The size of the ground state of a Song–Lin-type potential for strangeonium, from energies alone

In the continuum in three dimensions, H = −2∇² + V(r), in GeV and GeV⁻¹, for two quarks of mass 0.5, with V(r) = −0.9/√r + 0.5√r. Without its wavefunction, bound the ground state's kinetic energy ⟨T⟩, ⟨r²⟩, ⟨1/r⟩, the density at the origin, and the polarizability α, defined by the second-order shift −½αF² under a potential Fz. Each gap is relative to the middle of its interval.

Bounds are rounded outwards (lower ones down, upper ones up), and the least transition energy Δ is rounded down. Gaps and other percentages come from the printed numbers.

Validated node counts give 0.6847365 < E < 0.6847366 for the ground state, and put the lowest p level above 1.1206842. So every dipole transition costs at least Δ = 0.435947. The Thomas–Reiche–Kuhn sum Σ(Eₙ − E)|⟨n|z|0⟩|² = 2 then gives ⟨r²⟩ ≤ 6/Δ ≤ 13.764 and ⟨T⟩ ≥ 3Δ/4 ≥ 0.32696 (Bertlmann–Martin).

For any f, the ground-state energy E(δ) of H + δf is concave in δ, with slope ⟨f⟩ at 0. So ⟨f⟩ lies between (E(δ) − E)/δ and (E − E(−δ))/δ, which need only lower bounds on E(±δ) and the upper bound on E. A numerical wavefunction was used to choose the size of δ, but any δ gives valid bounds.

For f = T, which changes the mass:
δ | E(δ) above | lower | E(−δ) above | upper | gap
0.1 | 0.71889 | 0.341 | 0.64717 | 0.376 | 9.8%
0.02 | 0.6918186 | 0.3541 | 0.6775190 | 0.3609 | 1.9%
0.004 | 0.6861636 | 0.3567 | 0.6833040 | 0.3582 | 0.42%

For f = r², H − δf is unbounded below, which gives no upper bound:
δ | E(δ) above | lower
0.005 | 0.74583 | 12.2
0.001 | 0.697767 | 13.03
0.0002 | 0.6873829 | 13.231

For f = 1/r:
δ | E(δ) above | lower | E(−δ) above | upper | gap
0.1 | 0.72527 | 0.405 | 0.64295 | 0.418 | 3.2%
0.02 | 0.6929424 | 0.4102 | 0.6764810 | 0.4128 | 0.63%
0.004 | 0.6863816 | 0.41125 | 0.6830894 | 0.41180 | 0.13%

For f = V′ = 0.05(9/r + 5)/√r:
δ | E(δ) above | lower | E(−δ) above | upper | gap
0.1 | 0.713825 | 0.2908 | 0.654994 | 0.2975 | 2.3%
0.02 | 0.6906055 | 0.2934 | 0.6788413 | 0.2948 | 0.48%
0.004 | 0.6859124 | 0.29395 | 0.6835595 | 0.29428 | 0.11%

From ⟨T⟩ ≤ 0.3582, Heisenberg's inequality gives ⟨r²⟩ ≥ 4.5/⟨T⟩ ≥ 12.562, and its Coulomb version gives ⟨1/r⟩ ≤ √(⟨T⟩/2) ≤ 0.42321. The first is exact for a Gaussian and the second for an exponential. At the uncertified true values, ⟨T⟩ ≈ 0.35745, ⟨r²⟩ ≈ 13.285 and ⟨1/r⟩ ≈ 0.41153, these two inequalities miss by 5.2% and 2.7%, while the sum rule misses ⟨r²⟩ by 3.6% and ⟨T⟩ by 8.5%.

Altogether 13.231 ≤ ⟨r²⟩ ≤ 13.764. Since α = 2Σ|⟨n|z|0⟩|²/(Eₙ − E), Cauchy–Schwarz with the sum rule gives α ≥ ⟨r²⟩²/9 ≥ 19.4 (Kirkwood), and replacing each denominator by Δ gives α ≤ 2⟨r²⟩/(3Δ) ≤ 21.1. By Schwinger's identity, |ψ(0)|² = ⟨V′⟩/(8π) is between 0.011695 and 0.011710.

The same steps for other parameters, each with its own small δ:
- V = −0.6/√r + 0.5√r has Δ = 0.39023 and 0.2926 ≤ ⟨T⟩ ≤ 0.3161, so 14.23 ≤ ⟨r²⟩ ≤ 15.38, which miss the uncertified 14.928 by 4.7% and 3.0%. Concavity gives ⟨r²⟩ ≥ 14.89, so 24.6 ≤ α ≤ 26.3.